Branching on symmetry in a 2-RDM bound: 6 electrons in 6 orbitals of diazomethane with its C–H4 and C–H5 bonds stretched to 2.40 Å

Diazomethane (CH₂N₂, SMILES C=[N+]=[N-], with its heavy atoms numbered from the left), with its C–H4 and C–H5 bonds stretched from 1.07 to 2.40 Å. It lies in the yz plane. Bond lengths in Å: C–N2 1.25; N2–N3 1.13. We keep 6 electrons in 6 localized RHF/cc-pVDZ orbitals, and freeze the other 16. Filled in the mean field: 1 = sp(C), 2 = πx(C–N2), 3 = σ(H4–C–H5). Empty: 4 = σ*(H4–C–H5), 5 = py(C), 6 = πx*(C–N2–N3).

H = Σ h_pq E_pq + ½ Σ (pq|rs)(E_pq E_rs − δ_qr E_ps), where E_pq = a_p†a_q + b_p†b_q, and a and b annihilate up and down electrons. Our bounds are for this finite model, defined by these rounded integrals, with h_pq = h_qp, (pq|rs) = (qp|rs) = (rs|pq) and all others zero. All energies are in millihartree.
h11 = −2360, h22 = −2241, h33 = −1621, h44 = −1583, h55 = −2027, h66 = −1672, h14 = 312, h26 = −202, h35 = 306
(11|11) = 524, (11|22) = 390, (11|33) = 290, (11|44) = 306, (11|55) = 464, (11|66) = 354, (22|22) = 517, (22|33) = 232, (22|44) = 229, (22|55) = 421, (22|66) = 477, (33|33) = 308, (33|44) = 332, (33|55) = 293, (33|66) = 216, (44|44) = 375, (44|55) = 302, (44|66) = 212, (55|55) = 501, (55|66) = 381, (66|66) = 502
(12|12) = 37, (13|13) = 52, (14|14) = 70, (15|15) = 67, (16|16) = 37, (23|23) = 3, (24|24) = 6, (25|25) = 14, (26|26) = 130, (34|34) = 157, (35|35) = 67, (36|36) = 2, (45|45) = 66, (46|46) = 7, (56|56) = 12
(11|14) = −116, (11|26) = 100, (11|35) = −89, (22|14) = −86, (22|26) = −18, (22|35) = −91, (33|14) = 15, (33|26) = 29, (33|35) = 19, (44|14) = 20, (44|26) = 36, (44|35) = 37, (55|14) = −90, (55|26) = 66, (55|35) = −95, (66|14) = −77, (66|26) = −55, (66|35) = −79
(12|16) = 36, (12|24) = −14, (12|46) = −15, (13|15) = −28, (13|34) = 68, (13|45) = 53, (14|26) = −34, (14|35) = 59, (15|34) = 18, (15|45) = −19, (16|24) = −14, (16|46) = −16, (23|25) = −6, (23|36) = 2, (23|56) = −5, (24|46) = 6, (25|36) = −5, (25|56) = 10, (26|35) = −22, (34|45) = 89, (36|56) = −4

We want a narrow window on the energy E of the lowest singlet. Does symmetry help more than further positivity conditions? The variational 2-RDM (two-electron reduced density matrix) lower bound, or bootstrap, is a semidefinite program. Its unknowns are the one- and two-body moments (expectation values), and it minimizes ⟨H⟩ under conditions that the true state meets. The moments that it finds, the minimizer, need not be those of any state. They can be taken real, and averaged over spin rotations and the changes of orbitals' signs that leave H unchanged. We start with the sum rules ⟨N⟩ = 6, ⟨E_pq N⟩ = 6⟨E_pq⟩ and ⟨S²⟩ = 0, and with ⟨O†O⟩ ≥ 0 for every O that removes two electrons (the P condition), adds two (Q) or moves one (G). Our plan from the start is to branch on a symmetry. In the first step we compare that with some cheap conditions, and then we set a target for the gap. At each later step we try further conditions, going on to larger ones, up to a limit, if none gains much. We shortlist them by their results, and from that list keep the cheapest that meets the target, or else the cheapest that gains at least three quarters as much as the best.

For orbital 1, say, α1 = a1†a1, β1 = b1†b1, α1′ = 1 − α1, n1 = E11, m1 = 2 − n1, S1 is its spin, and z1, s1 and d1 project on zero, single and double occupation. A configuration lists the number of electrons in each orbital. The upper bound comes from a trial state, here the lowest singlet eigenvector, at −7798.956. Its main configurations, with their weights rounded down, are 222000 61.1%, 220200 29.6%, 121110 4.2%, 202002 1.1%, 221010 1.0%, 022020 0.82%. Numbers are computed in floating point unless they are called proved. Proved bounds are rounded outwards. Unproved energies and gains can be off by 1 in their last digit, as we round them so that they add up. Working uses the printed numbers, an expectation value given without working uses the unrounded moments, and a 0 may be a small number rounded.

Step 1. P, Q and G give −7807.692, which leaves a gap of 8.736. We show a few of the moments, rounded, in units of 10⁻⁴. We mostly pick ones that differ a lot from the trial state's, or that a test below depends on.
moment | meaning | trial state | minimizer
d6 | πx*(C–N2–N3) doubly occupied | 194 | 238
m1m2 | holes in sp(C) times holes in πx(C–N2) | 55 | 673
m2n5 | holes in πx(C–N2) times electrons in py(C) | 45 | 703
n5n6 | electrons in py(C) times electrons in πx*(C–N2–N3) | 41 | 617
S1·S6 | spin correlation of sp(C) and πx*(C–N2–N3) | 2 | 77
E41² | a pair from sp(C) to σ*(H4–C–H5) | −167 | −820
E61E42 | electrons from sp(C) to πx*(C–N2–N3) and from πx(C–N2) to σ*(H4–C–H5) | 174 | 995
Against the trial state, the minimizer changes the terms of H that move no electrons by +3.28. Among the others, it saves most on moving two electrons from sp(C) and πx(C–N2) to σ*(H4–C–H5) and πx*(C–N2–N3) (−5.48), then a pair from sp(C) to σ*(H4–C–H5) (−4.57), then a pair from sp(C) to py(C) (−3.99).
With K = n4 + n5 + n6 electrons excited, ⟨K(K − 1)⟩/⟨K⟩ would be 1 for double excitations alone. It is 1.10 in the trial state and 1.30 in the minimizer, whose excitations come in larger bunches.

To find the numbered tests, we scan thousands of simple inequalities at the minimizer, and pick a few that it breaks, favouring short ones with a large estimated gain. For contrast, we sometimes add one that it meets.

(1) W = S4·S6 − 2 S1·S6 vanishes unless πx*(C–N2–N3) has an unpaired electron. If only orbital 4 has one too, W ≥ −¾, and if only 1 has, W ≥ −½. If both have, W is −¼ in the quartet and ¼ ± ½√7 in the doublets. So, rounding down, W ≥ −(9/8) s6.
⟨(9/8) s6 + S4·S6 − 2 S1·S6⟩ = (9/8)(45) + (−98) − 2(77) ≈ −201, which is impossible. The trial state gives 16.5.

Erdahl's T1 condition is ⟨O†O + OO†⟩ ≥ 0 for any sum O of products of three annihilators. The three-body terms cancel. T2 is like T1, but for products of a creator followed by two annihilators. Braces limit O to some orbitals. Three sets in braces give the orbitals for each of O's three factors.
A condition's cost is its number of Lagrange multipliers: one for an equation or inequality, and r(r + 1)/2 for each spin block with r rows, which makes 2034 for P, Q and G. Its least eigenvalue is that of its matrix at the current minimizer, in the moments' units, with a row for each distinct product of operators. Its gain is the rise in the bound when we add it and solve again.
To search for good orbitals for a type of condition, we estimate the gains of many choices, solve with up to three of the most promising, and list the best. Other candidates may just take the orbitals of a numbered test. In all we solve with 11 conditions, and list 5.
condition | cost | least eigenvalue | gain
(1) alone | 1 | – | 0.413
T1 on {2,5,6} | 37 | −87 | 0.797
(1) for every choice of orbitals | 120 | – | 0.685
T2 on {1,3,4,5}†{2,6}{2,6} | 146 | −117 | 2.015
T1 on {2,6}{2,6}{1,3,4,5} | 146 | −105 | 2.700

Now consider symmetry. Every term of H changes the number of electrons in {1,4}, {3,5} or {2,6} by an even amount, so an eigenstate can be taken to have a definite parity there, which is that of the number of singly occupied orbitals.
{1,4} is even in the trial state, which requires s1 − s4 = 0. The minimizer has ⟨s1 − s4⟩ = 365 − 693 = −328, which shows that it mixes in the other parity.
{3,5} is even in the trial state, which requires −s3 + s5 = 0. The minimizer has ⟨−s3 + s5⟩ = −654 + 475 = −179, which shows that it mixes in the other parity.
{2,6} is even in the trial state, which requires −s2 + s6 = 0. The minimizer has ⟨−s2 + s6⟩ = −67 + 45 = −22, which shows that it mixes in the other parity.

We can ask that a few orbitals have a positive reduced density matrix, with only the electron numbers and spins that the other orbitals can complete. Its higher moments are new unknowns, shared with any other condition on those orbitals.
We can add the density matrix of such a set with both parities, or branch: solve once with only its even states and once with only its odd ones, and take the lower of the two bounds.
orbitals | both parities | even | odd | gain
{1,4} | −7807.691 | −7806.530 | −7706.045 | 1.162
{3,5} | −7807.692 | −7807.442 | −7704.532 | 0.250
{2,6} | −7807.651 | −7807.603 | −7603.350 | 0.089
As planned, we branch. Going by the table, we pick {1,4}, which gains less than the best of the conditions above, even though we put a low cap on their cost. The density matrix with both parities already gives 0.001 of that gain. Adding all of T1 instead would gain 6.662 at a cost of 2695. The odd branch is already above the trial state, so only the even one needs more work, and its gap is 7.574. We set a target of 0.7. From now on, a density matrix keeps only the states that can occur in that branch.

Step 2.
moment | meaning | trial state | minimizer
m2n5 | holes in πx(C–N2) times electrons in py(C) | 45 | 551
n5n6 | electrons in py(C) times electrons in πx*(C–N2–N3) | 41 | 463
S1·S6 | spin correlation of sp(C) and πx*(C–N2–N3) | 2 | 31
E12E64 | electrons from πx(C–N2) to sp(C) and from σ*(H4–C–H5) to πx*(C–N2–N3) | 135 | 441
E61E42 | electrons from sp(C) to πx*(C–N2–N3) and from πx(C–N2) to σ*(H4–C–H5) | 174 | 850
⟨K(K − 1)⟩/⟨K⟩ is 1.28, against 1.10 in the trial state.

(2) The spin of sp(C) can couple to πx*(C–N2–N3) only while that holds one electron, and S1·S6 is −¾ in a singlet and ¼ in a triplet. So S1·S6 ≤ ¼ s6.
⟨¼ s6 − S1·S6⟩ = ¼(11) − 31 = −28.25, which is impossible. The trial state gives 5.7.

(3) This tests the amplitude for moving two electrons from πx(C–N2) and σ*(H4–C–H5) to sp(C) and πx*(C–N2–N3) with the T2 operators u = b6†a2a6, v = b4†a1a6 and w = b1†a4a6, writing (u,v) for ⟨u†v + vu†⟩.
(u,u) = ⟨α2α6β6′ + α2′α6′β6⟩ = ⟨α6 − α2′α6 + α2′β6 − α6β6⟩ = 245 − 243 + 239 − 240 = 1
(v,v) = ⟨α1β4′α6 + α1′β4α6′⟩ = ⟨α6 + α1′β4 − α1′α6 − β4α6⟩ = 245 + 157 − 90 − 78 = 234
(w,w) = ⟨β1′α4α6 + β1α4′α6′⟩ = ⟨1 − β1′ − α4 − α6 + β1′α4 + β1′α6 + α4α6⟩ = 10000 − 429 − 3143 − 245 + 157 + 111 + 66 = 6517
(u,v) = ⟨−a1†b6†b4a2⟩ = −104
(u,w) = ⟨−a4†b6†b1a2⟩ = −448
(v,w) = ⟨−a4†b4†b1a1⟩ = 316
For O = 19u + 5v + w, (O,O) = 361(1) + 25(234) + 6517 + 190(−104) + 38(−448) + 10(316) = −20896, which is impossible. The trial state gives 5179. Mixing in 20896/26075 ≈ 80% of the trial state would repair it, so alone it can close at most that much of the gap.

Doublet or quartet limits O to that spin. A density matrix has a row for each allowed state. Higher moments are chosen to make the least eigenvalue as large as possible, even where kept conditions share them.
We solve with 17 conditions, and list 9.
condition | cost | least eigenvalue | gain
(3) alone | 1 | – | 0.859
(3) with any coefficients | 6 | −54 | 0.931
(2) for every choice of orbitals | 30 | – | 0.193
T1 on {1,2,6} | 37 | −46 | 0.700
quartet T2 on {1,2,6} | 45 | −46 | 0.266
quartet T1 on {1,2,4,5,6} | 55 | −38 | 0.263
density matrix of {1,2,6} | 105 | −7.0 | 1.833
T1 on {2,6}{2,6}{1,3,4,5} | 146 | −65 | 1.853
T2 on {1,2,4,6}†{6}{1,2} | 172 | −79 | 1.464
We keep the density matrix of {1,2,6}, and the gap falls to 5.741.

Step 3.
moment | meaning | trial state | minimizer
d6 | πx*(C–N2–N3) doubly occupied | 194 | 241
m2n5 | holes in πx(C–N2) times electrons in py(C) | 45 | 437
n5n6 | electrons in py(C) times electrons in πx*(C–N2–N3) | 41 | 361
E41² | a pair from sp(C) to σ*(H4–C–H5) | −167 | −800
E12E64 | electrons from πx(C–N2) to sp(C) and from σ*(H4–C–H5) to πx*(C–N2–N3) | 135 | 431

(4) This tests the amplitude for moving two electrons from πx(C–N2) and σ*(H4–C–H5) to sp(C) and πx*(C–N2–N3) with the T2 operators u = b6†a2a6, v = b4†a1a6 and w = b5†a3a6.
(u,u) = ⟨α2α6β6′ + α2′α6′β6⟩ = ⟨α6 − α2′α6 + α2′β6 − α6β6⟩ = 244 − 238 + 236 − 241 = 1
(v,v) = ⟨α1β4′α6 + α1′β4α6′⟩ = ⟨α6 + α1′β4 − α1′α6 − β4α6⟩ = 244 + 145 − 72 − 72 = 245
(w,w) = ⟨α3β5′α6 + α3′β5α6′⟩ = ⟨α6 + α3′β5 − α3′α6 − β5α6⟩ = 244 + 94 − 100 − 94 = 144
(u,v) = ⟨−a1†b6†b4a2⟩ = −99
(u,w) = ⟨−a3†b6†b5a2⟩ = −84
(v,w) = ⟨−a1†b5†b4a3⟩ = 51
For O = 4u + v + w, (O,O) = 16(1) + 245 + 144 + 8(−99) + 8(−84) + 2(51) = −957, which is impossible. The trial state gives 182. So alone it can close at most 957/1139 ≈ 84% of the gap.

(5) X = β5 + β6 − α2′ takes integer values, so X(X − 1) ≥ 0.
⟨½X(X − 1)⟩ = ⟨α2′ − α2′β5 − α2′β6 + β5β6⟩ = 249 − 122 − 236 + 86 = −23, which is impossible. The trial state gives 9.2.

T2′ extends T2 by letting each of its two squares add its own single annihilators, on any of the same orbitals, to O.
We solve with 27 conditions, and list 12.
condition | cost | least eigenvalue | gain
(4) alone | 1 | – | 0.778
(4) with any coefficients | 6 | −55 | 0.867
T1 on {1,3,4} | 37 | −46 | 0.230
quartet T2 on {1,3,5} | 45 | −41 | 0.142
quartet T1 on {1,3,4,5,6} | 55 | −32 | 0.095
(5) for every choice of orbitals | 60 | – | 0.131
density matrix of {2,5,6} | 105 | −4.4 | 0.278
density matrix of {1,3,5} | 105 | −5.1 | 0.300
T2′ on {5,6}†{6}{2,3} | 146 | −37 | 0.436
T1 on {1,3,4,5} | 220 | −62 | 1.259
T1 on {2,6}{3,5}{1,2,4,6} | 355 | −83 | 1.856
T2′ on {2,6}†{1,4}{3,5} | 442 | −90 | 1.017
We keep T1 on {2,6}{3,5}{1,2,4,6}, and the gap falls to 3.885.

Step 4.
moment | meaning | trial state | minimizer
n4 | electrons in σ*(H4–C–H5) | 6645 | 6472
z2 | πx(C–N2) empty | 188 | 212
m1m2 | holes in sp(C) times holes in πx(C–N2) | 55 | 176
m1n6 | holes in sp(C) times electrons in πx*(C–N2–N3) | 80 | 202
E41² | a pair from sp(C) to σ*(H4–C–H5) | −167 | −618
Against the trial state, the minimizer changes the terms of H that move no electrons by +3.63. Among the others, it saves most on moving a pair from sp(C) to σ*(H4–C–H5) (−3.16), then a pair from sp(C) to py(C) (−2.78), then two electrons from sp(C) and πx(C–N2) to σ*(H4–C–H5) and πx*(C–N2–N3) (−1.59).

(6) This tests the amplitude for moving two electrons from sp(C) and πx(C–N2) to σ*(H4–C–H5) and πx*(C–N2–N3) with the T2 operators u = b2†a2a6, v = b1†a2a4, w = b1†a1a2 and x = b4†a1a2.
(u,u) = ⟨α2β2′α6 + α2′β2α6′⟩ = ⟨α2′ − α2′β2′ − α2′α6 + β2′α6⟩ = 3
(v,v) = ⟨β1′α2α4 + β1α2′α4′⟩ = ⟨α2′ − β1′α2′ + β1′α4 − α2′α4⟩ = 253
(w,w) = ⟨α1β1′α2 + α1′β1α2′⟩ = ⟨β1′ − α1′β1′ + α1′α2′ − β1′α2′⟩ = 202
(x,x) = ⟨α1α2β4′ + α1′α2′β4⟩ = ⟨1 − α1′ − α2′ − β4 + α1′α2′ + α1′β4 + α2′β4⟩ = 6363
(u,v) = ⟨−a6†b1†b2a4⟩ = −62
(u,w) = ⟨a6†b1†b2a1⟩ = −6
(u,x) = ⟨a6†b4†b2a1⟩ = 257
(v,w) = ⟨−a4†a1β1′ + a4†a1α2′⟩ = −30
(v,x) = ⟨a4†b4†b1a1⟩ = −309
(w,x) = ⟨−b4†b1 + b4†b1α1′ + b4†b1α2′⟩ = 437
For O = 20u + 4v + 3w − x, (O,O) = 400(3) + 16(253) + 9(202) + 6363 + 160(−62) + 120(−6) − 40(257) + 24(−30) − 8(−309) − 6(437) = −8361, which is impossible. The trial state gives 2608.

(7) This tests the amplitude for moving two electrons from sp(C) and πx(C–N2) to σ*(H4–C–H5) and πx*(C–N2–N3) with the T1 operators u = b1a2a6, v = a1b2a6 and w = a4a6b6.
(u,u) = ⟨β1α2α6 + β1′α2′α6′⟩ = ⟨α6 + β1′α2′ − β1′α6 − α2′α6⟩ = 223 + 46 − 51 − 215 = 3
(v,v) = ⟨α1β2α6 + α1′β2′α6′⟩ = ⟨α6 + α1′β2′ − α1′α6 − β2′α6⟩ = 223 + 46 − 50 − 211 = 8
(w,w) = ⟨α4α6β6 + α4′α6′β6′⟩ = ⟨1 − α4 − α6 − β6 + α4α6 + α4β6 + α6β6⟩ = 10000 − 3236 − 223 − 223 + 43 + 43 + 218 = 6622
(u,v) = ⟨−a1†b2†b1a2⟩ = −4
(u,w) = ⟨a4†b6†b1a2⟩ = 257
(v,w) = ⟨−a4†b6†b2a1⟩ = −280
For O = 14u − 10v − w, (O,O) = 196(3) + 100(8) + 6622 − 280(−4) − 28(257) + 20(−280) = −3666, which is impossible. The trial state gives 5251.

We solve with 24 conditions, and list 11.
condition | cost | least eigenvalue | gain
T1 on {6}{1,4}{2,6} | 24 | −30 | 0.192
quartet T2 on {3,4,5} | 45 | −28 | 0.105
T2 on {1,4,6}†{6}{2,4} | 99 | −12 | 0.220
quartet T1 | 210 | −4.6 | 0.005
T2 on {1,2,4}†{2}{1,4,6} | 216 | −21 | 0.413
T1 on {1,2,4,6} | 220 | −32 | 0.460
T1 on {1,3,4,5} | 220 | −36 | 0.917
T2′ on {1,4,6}†{6}{1,2,4} | 396 | −22 | 0.572
T2′ on {1,2,4,6}†{6}{1,2,4,6} | 744 | −40 | 0.676
T1 on {1,3,4,5,6} | 875 | −45 | 1.172
T1 on {1,4}{1,5,6}{2,3,4,5,6} | 925 | −53 | 0.888
We keep T1 on {1,3,4,5}, and the gap falls to 2.968.

Step 5.
moment | meaning | trial state | minimizer
d6 | πx*(C–N2–N3) doubly occupied | 194 | 219
m1m2 | holes in sp(C) times holes in πx(C–N2) | 55 | 170
m2n5 | holes in πx(C–N2) times electrons in py(C) | 45 | 172
m2n6 | holes in πx(C–N2) times electrons in πx*(C–N2–N3) | 779 | 848
E61E42 | electrons from sp(C) to πx*(C–N2–N3) and from πx(C–N2) to σ*(H4–C–H5) | 174 | 452

(8) This tests the amplitude for moving two electrons from σ(H4–C–H5) and py(C) to πx*(C–N2–N3) with the T1 operators u = a2a6b6, v = a2b3a5, w = a2a5b5 and x = a2a4b4.
(u,u) = ⟨α2α6β6 + α2′α6′β6′⟩ = ⟨α2′ − α2′α6 − α2′β6 + α6β6⟩ = 228 − 214 − 210 + 219 = 23
(v,v) = ⟨α2β3α5 + α2′β3′α5′⟩ = ⟨α5 + α2′β3′ − α2′α5 − β3′α5⟩ = 425 + 59 − 44 − 91 = 349
(w,w) = ⟨α2α5β5 + α2′α5′β5′⟩ = ⟨α2′ − α2′α5 − α2′β5 + α5β5⟩ = 228 − 44 − 42 + 151 = 293
(x,x) = ⟨α2α4β4 + α2′α4′β4′⟩ = ⟨α2′ − α2′α4 − α2′β4 + α4β4⟩ = 228 − 67 − 65 + 3057 = 3153
(u,v) = ⟨−a6†b6†b3a5⟩ = 75
(u,w) = ⟨a6†b6†b5a5⟩ = 59
(u,x) = ⟨a6†b6†b4a4⟩ = −63
(v,w) = ⟨b5†b3α2′ − b5†b3α5⟩ = −9 − (−4) = −5
(v,x) = ⟨−a4†b4†b3a5⟩ = 415
(w,x) = ⟨a5†b5†b4a4⟩ = 32
For O = 19u − 5v − 4w + x, (O,O) = 361(23) + 25(349) + 16(293) + 3153 − 190(75) − 152(59) + 38(−63) + 40(−5) − 10(415) − 8(32) = −5349, which is impossible. The trial state gives 7039. So alone it can close at most 5349/12388 ≈ 43% of the gap.

(9) Let T = S2 + S5 + S6, the spin of πx(C–N2), py(C) and πx*(C–N2–N3), and X = s5 − s2 − s6. If just 5 is singly occupied, X = 1 and a spin is left over, so T² ≥ ¾. Otherwise X ≤ 0. So T² ≥ ¾X.
⟨T² − ¾X⟩ = ⟨(3/2) s2 + (3/2) s6 + 2 S2·S5 + 2 S2·S6 + 2 S5·S6⟩ = (3/2)(28) + (3/2)(10) + 2(−2) + 2(−5) + 2(−8) = 27, so it holds. The trial state gives 73.

(10) This tests the amplitude for moving two electrons from πx(C–N2) and σ*(H4–C–H5) to sp(C) and πx*(C–N2–N3) with the T2 operators u = b6†a2a6, v = b4†a1a6 and w = b5†a3a6.
(u,u) = ⟨α2α6β6′ + α2′α6′β6⟩ = ⟨α6 − α2′α6 + α2′β6 − α6β6⟩ = 223 − 214 + 210 − 219 = 0
(v,v) = ⟨α1β4′α6 + α1′β4α6′⟩ = ⟨α6 + α1′β4 − α1′α6 − β4α6⟩ = 223 + 101 − 48 − 62 = 214
(w,w) = ⟨α3β5′α6 + α3′β5α6′⟩ = ⟨α6 + α3′β5 − α3′α6 − β5α6⟩ = 223 + 91 − 49 − 34 = 231
(u,v) = ⟨−a1†b6†b4a2⟩ = −54
(u,w) = ⟨−a3†b6†b5a2⟩ = −42
(v,w) = ⟨−a1†b5†b4a3⟩ = 18
For O = 7u + v + w, (O,O) = 49(0) + 214 + 231 + 14(−54) + 14(−42) + 2(18) = −863, which is impossible. The trial state gives 245. So alone it can close at most 863/1108 ≈ 78% of the gap.

We solve with 14 conditions, and list 10.
condition | cost | least eigenvalue | gain
(10) alone | 1 | – | 0.201
(8) alone | 1 | – | 0.055
(10) with any coefficients | 6 | −17 | 0.210
T1 on {2}{4,5,6}{3,4,5,6} | 141 | −19 | 0.082
T2 on {1,2,4,6}†{6}{2,4} | 172 | −14 | 0.137
quartet T1 | 210 | −7.4 | 0.007
density matrix of {1,2,4,6} | 258 | −3.3 | 1.574
quartet T2 on {1,2,4,6} | 300 | −32 | 0.719
T1 on {1,3,4,5,6} | 875 | −18 | 0.255
T2′ on {1,2,4,6}†{1,2,6}{1,2,6} | 1068 | −26 | 0.573
We keep the density matrix of {1,2,4,6}, and the gap falls to 1.394.

Step 6.
moment | meaning | trial state | minimizer
S1·S3 | spin correlation of sp(C) and σ(H4–C–H5) | −187 | −161
S1·S4 | spin correlation of sp(C) and σ*(H4–C–H5) | −274 | −256
S4·S5 | spin correlation of σ*(H4–C–H5) and py(C) | −189 | −160
E41² | a pair from sp(C) to σ*(H4–C–H5) | −167 | −298
E41E62 | electrons from sp(C) to σ*(H4–C–H5) and from πx(C–N2) to πx*(C–N2–N3) | 494 | 609

We solve with 19 conditions, and list 10.
condition | cost | least eigenvalue | gain
density matrix of {1,3,4,5} | 258 | −0.80 | 0.505
quartet T2 on {1,3,4,5} | 300 | −5.8 | 0.131
quartet T2 on {1,2,4,6} | 300 | 1.7 | 0.000
T1 on {1,3,4,5,6} | 875 | −2.8 | 0.068
density matrices of {1,2,3,5} and {1,3,4,5} | 989 | −0.80 | 0.557
T2′ on {3,4,5}†{1,3}{1,3,4,5} | 1110 | −4.4 | 0.107
T2 on {1,3,4,5}†{3,4}{1,3,5} | 1200 | −9.8 | 0.125
quartet T2 on {1,2,3,4,5,6}†{1,4,5,6}{3,4,5,6} | 1830 | −8.7 | 0.273
T2 on {1,3,4,5} | 2380 | −12 | 0.225
all of T1 | 2695 | −12 | 0.289
The last addition has cut the gain of quartet T2 on {1,2,4,6} from 0.719 to 0.000. We keep the density matrix of {1,3,4,5}, and the gap falls to 0.889.

We stop here, at our limit of six steps.

The bound falls short of the target. Without branching, the same additions and the density matrix of {1,4} with both parities would leave 0.912. For comparison, the even branch would leave 2.061 with all of T1 at a cost of 2695, or 0.237 with all of T2′ at a cost of 30201.

For the conditions that we kept, the Lagrange multipliers write H as a constant plus terms with nonnegative expectation values (a sum-of-squares certificate, too long to print). Rounding them and the trial state, checking in exact arithmetic and rounding the result outwards proves that the odd branch is at least −7706.046, and that −7799.846 ≤ E ≤ −7798.956.
Evaluating the certificate in the trial state shows where the remaining gap is, rounded so as to add up: 0.039 in P, 0.024 in Q, 0.241 in G, 0.180 in T1 on {2,6}{3,5}{1,2,4,6}, 0.101 in the density matrix of {1,2,4,6} and 0.304 in the density matrix of {1,3,4,5}. The other conditions have under 0.001 each.